Freezing one spin at a time: a lower bound for cytosine in the Hubbard model

The molecule is C₄H₅N₃O, with the SMILES NC1=NC(=O)NC=C1. Its eight heavy atoms, numbered in that order, have one π orbital each, and the eight bonds are 1–2–3–4–5, 6–7–8, 2–8 and 4–6. The Hamiltonian is H = −t Σ hᵢⱼ + Σ εᵢnᵢ + U Σ nᵢ↑nᵢ↓, where hᵢⱼ = Σσ (c†ᵢσ cⱼσ + h.c.) hops along a bond. Here t = 1 and U = 3, so energies are in units of t. The site energy εᵢ is −3 on nitrogens 1 and 6, −0.5 on nitrogen 3, −1 on oxygen 5, and 0 elsewhere.

We bound E₀, the lowest energy of this finite lattice model with 10 π electrons, from below using only 8×8 matrices.

Bounds are rounded outwards (lower ones down, upper ones up), unless marked “about”. Gaps and percentages come from the printed numbers.

The Hückel levels are −3.657, −3.359, −1.795, −1.376, −0.799, 0.572, 1.087 and 1.826, so 10 free electrons close a shell below a gap of 1.371. Minimizing the one-body part and the interaction separately gives about −15.97. From above, the best determinant found, which breaks spin symmetry with |n↑ − n↓| up to 0.62, gives −11.625 and a Lanczos vector of spin 0 over 3136 determinants gives E₀ ≤ −12.388, a correlation energy of 0.763.

Every multiplet has a state with five electrons of each spin. Write H = H↑ + H↓, where H↑ has the up spins' one-body terms and half of the interaction. The down electrons don't move in H↑ (a Falicov–Kimball model), so its minimum is found by freezing them on five atoms, raising those by 1.5, and filling the lowest five levels. H↓ has the same minimum. There are 56 patterns, and all were bounded in interval arithmetic in <0.01 s. These are the lowest eight and the highest two. A bond is cut if just one of its ends holds a frozen electron.

frozen on | equivalent patterns | bonds cut | moving electrons there | energy ≥
{2, 3, 4, 7, 8} | 1 | 4 | 2.14 | −7.6838
{2, 4, 5, 7, 8} | 1 | 5 | 2.23 | −7.4860
{2, 4, 6, 7, 8} | 1 | 4 | 2.26 | −7.4272
{1, 2, 4, 7, 8} | 1 | 5 | 2.29 | −7.3630
{2, 3, 4, 5, 7} | 1 | 5 | 2.31 | −7.3362
{2, 3, 4, 6, 7} | 1 | 4 | 2.31 | −7.2955
{1, 2, 3, 4, 7} | 1 | 5 | 2.35 | −7.2249
{2, 3, 4, 5, 8} | 1 | 3 | 2.32 | −7.1765
{1, 3, 4, 5, 6} | 1 | 3 | 3.31 | −5.6781
{1, 2, 3, 5, 6} | 1 | 5 | 3.32 | −5.6644

With {2, 3, 4, 7, 8} frozen, the filled levels are −3.447, −3.232, −1.349, −0.142 and 0.486, and the next is 1.922. Before rounding, the filled levels add up to the table's first energy, so E₀ ≥ 2×(−7.6838) = −15.3676. That closes 17% of the distance from −15.97 to the upper bound and leaves 391% of the correlation energy.

Nothing yet makes the frozen and the moving electrons share one density, as the two spins do at Sᶻ = 0 in any multiplet. Adding Σ wᵢ(nᵢ↑ − nᵢ↓) to H↑ and subtracting it from H↓ leaves H unchanged, and keeps the halves mirror images. A moving electron now pays wᵢ and a frozen one −wᵢ. The table gives densities per spin and atom for the pattern above, each rounded on its own, and tuned values of w, with w₁ = 0.

atom | frozen | moving | trial state | w
1 | 0 | 0.98 | 0.94 | 0
2 | 1 | 0.34 | 0.47 | −0.63
3 | 1 | 0.64 | 0.57 | −0.35
4 | 1 | 0.29 | 0.47 | −0.68
5 | 0 | 0.94 | 0.66 | −0.16
6 | 0 | 0.94 | 0.88 | −0.06
7 | 1 | 0.35 | 0.49 | −0.58
8 | 1 | 0.53 | 0.52 | −0.48

lowest patterns now | bonds cut | filled levels' sum ≥ | Σw over the pattern | energy ≥
{1, 3, 4, 5, 8} | 5 | −7.9839 | −1.67 | −6.3139
{1, 2, 4, 6, 7} | 5 | −8.2627 | −1.95 | −6.3127
{1, 3, 5, 6, 8} | 8 | −7.3601 | −1.05 | −6.3101
{2, 4, 5, 6, 7} | 5 | −8.4194 | −2.11 | −6.3094
{1, 2, 4, 5, 7} | 6 | −8.3589 | −2.05 | −6.3089
{1, 2, 3, 5, 8} | 3 | −7.9285 | −1.62 | −6.3085

So E₀ ≥ 2×(−6.3139) = −12.6278, and the gap shrinks by 92%, to 31% of the correlation energy. For other electron numbers N the same steps give:

U | N | a lowest pattern at w = 0 | bonds cut | E₀ ≥ | with tuned w | E₀ ≤ (determinant)
3 | 8 | {2, 4, 7, 8} | 6 | −18.244 | −14.351 | −13.408
3 | 12 | {2, 3, 4, 5, 7, 8} | 3 | −8.733 | −7.630 | −6.906